An electron and a repulsive charge in a disc with a magnetic field: local-energy bounds

In effective atomic units, H = ½(−i∇ + A)² + 1/r acts in the 2D continuum region r < 1.5, with ψ = 0 at r = 1.5. The vector potential A_φ = 2r describes a uniform field B = 4. States go as e^(imφ). Bound E, the lowest level with m = −2, from both sides. Levels are counted within that sector.

Bounds, including intermediate ones, are rounded outwards (lower ones down, upper ones up). Gaps and shortfalls come from the printed numbers.

Here ½(m/r + A_φ)² = 2/r² − 4 + 2r². Since 1/r − 4 + 2r² ≥ −1.63, and the lowest level without it is at least 5.861, E ≥ 4.231.

Put r = 1.5x and write the radial function as r² f(x). On 0 < x < 1,
  Hf = [−4x f″ − 20f′ + (12 − 72x + 81x³)f]/(18x).
The boundary condition is f(1) = 0. If f > 0 inside, E lies between the extremes of the local energy e = Hf/f (Barta). For e to stay finite, f needs f′(0) = (3/5)f(0) (the cusp) and f″(1) = −5f′(1).

Degree 3 allows:
  f = (1 − x)(5 + 8x − 9x²) = 5 + 3x − 17x² + 9x³,
  f′ = 3 − 34x + 27x²,
  f″ = −34 + 54x,
  18x·Hf = 492x − 1176x² + 1737x³ − 405x⁴ − 1377x⁵ + 729x⁶,
  e = (164 − 228x + 351x² + 216x³ − 243x⁴)/(30 + 48x − 54x²).
Expand both polynomials in x^j(1 − x)^(4 − j):
j | numerator | denominator | ratio
0 | 164 | 30 | 5.47
1 | 428 | 168 | 2.55
2 | 651 | 270 | 2.41
3 | 890 | 156 | 5.71
4 | 260 | 24 | 10.83
The denominators are positive, so f has no other zero and e is a weighted mean of the ratios. Rows 2 and 4, rounded outwards, prove 2.41 ≤ E ≤ 10.84.

Degree 8 does better:
  f = (1 − x)(25 + 40x − 39x² − 82x³ + 35x⁴ + 111x⁵ − 105x⁶ + 27x⁷) = 25 + 15x − 79x² − 43x³ + 117x⁴ + 76x⁵ − 216x⁶ + 132x⁷ − 27x⁸,
  f′ = 15 − 158x − 129x² + 468x³ + 380x⁴ − 1296x⁵ + 924x⁶ − 216x⁷,
  f″ = −158 − 258x + 1404x² + 1520x³ − 6480x⁴ + 5544x⁵ − 1512x⁶,
  18x·Hf = 2172x + 1584x² − 7779x³ − 7965x⁴ + 37929x⁵ − 52203x⁶ + 36981x⁷ − 3672x⁸ − 15552x⁹ + 10692x¹⁰ − 2187x¹¹,
  e = (724 + 1252x − 1341x² − 3996x³ + 8647x⁴ − 8754x⁵ + 3573x⁶ + 2349x⁷ − 2835x⁸ + 729x⁹)/(150 + 240x − 234x² − 492x³ + 210x⁴ + 666x⁵ − 630x⁶ + 162x⁷).
Expand both polynomials in x^j(1 − x)^(9 − j):
j | numerator | denominator | ratio
0 | 724 | 150 | 4.827
1 | 7768 | 1590 | 4.886
2 | 34739 | 7086 | 4.902
3 | 82489 | 17190 | 4.799
4 | 117846 | 24684 | 4.774
5 | 106470 | 21846 | 4.874
6 | 59100 | 12144 | 4.867
7 | 20033 | 4194 | 4.777
8 | 3970 | 828 | 4.795
9 | 348 | 72 | 4.833
Rows 4 and 2, rounded outwards, prove 4.774 ≤ E ≤ 4.903. Subdivision sharpens that to 4.808 ≤ E ≤ 4.866, with e least near x = 0.89.

The next level in the sector is Δ ≈ 10.0 higher. Polynomials fitted to flatten e about a numerical solution's energy, checked exactly, give:
degree | lower | upper | gap/Δ | seconds
5 | 4.1 | 5.5 | 0.14 | 0.009
7 | 4.76 | 4.89 | 0.013 | 0.01
9 | 4.8240 | 4.8300 | 6.0e-4 | 0.02
11 | 4.82695 | 4.82716 | 2.1e-5 | 0.02
14 | 4.82705336 | 4.82705418 | 8.2e-8 | 0.03

At E ≈ 4.827 the eigenfunction's series begins 1 + 0.6x − 3.16x² − 1.59x³ + 4.41x⁴ + 1.96x⁵, and f/25 begins 1 + 0.6x − 3.16x² − 1.72x³ + 4.68x⁴ + 3.04x⁵. The printed f of degree 8 has ⟨r⟩ ≈ 0.9134, against 0.9136 for the eigenfunction (both uncertified). Its bounds are 0.0058 Δ apart, while its mean energy is only 3.4e-7 Δ above E (from unrounded values). The comparison bound falls short of the best upper bound by 0.060 Δ (potential's minimum).

Local-energy bounds on the same level as the outer wall moves:
outer wall's r | lower | upper
1.05 | 10.5025 | 10.5026
1.35 | 5.9952 | 5.9953
1.5 | 4.8270 | 4.8271
1.95 | 3.2653 | 3.2654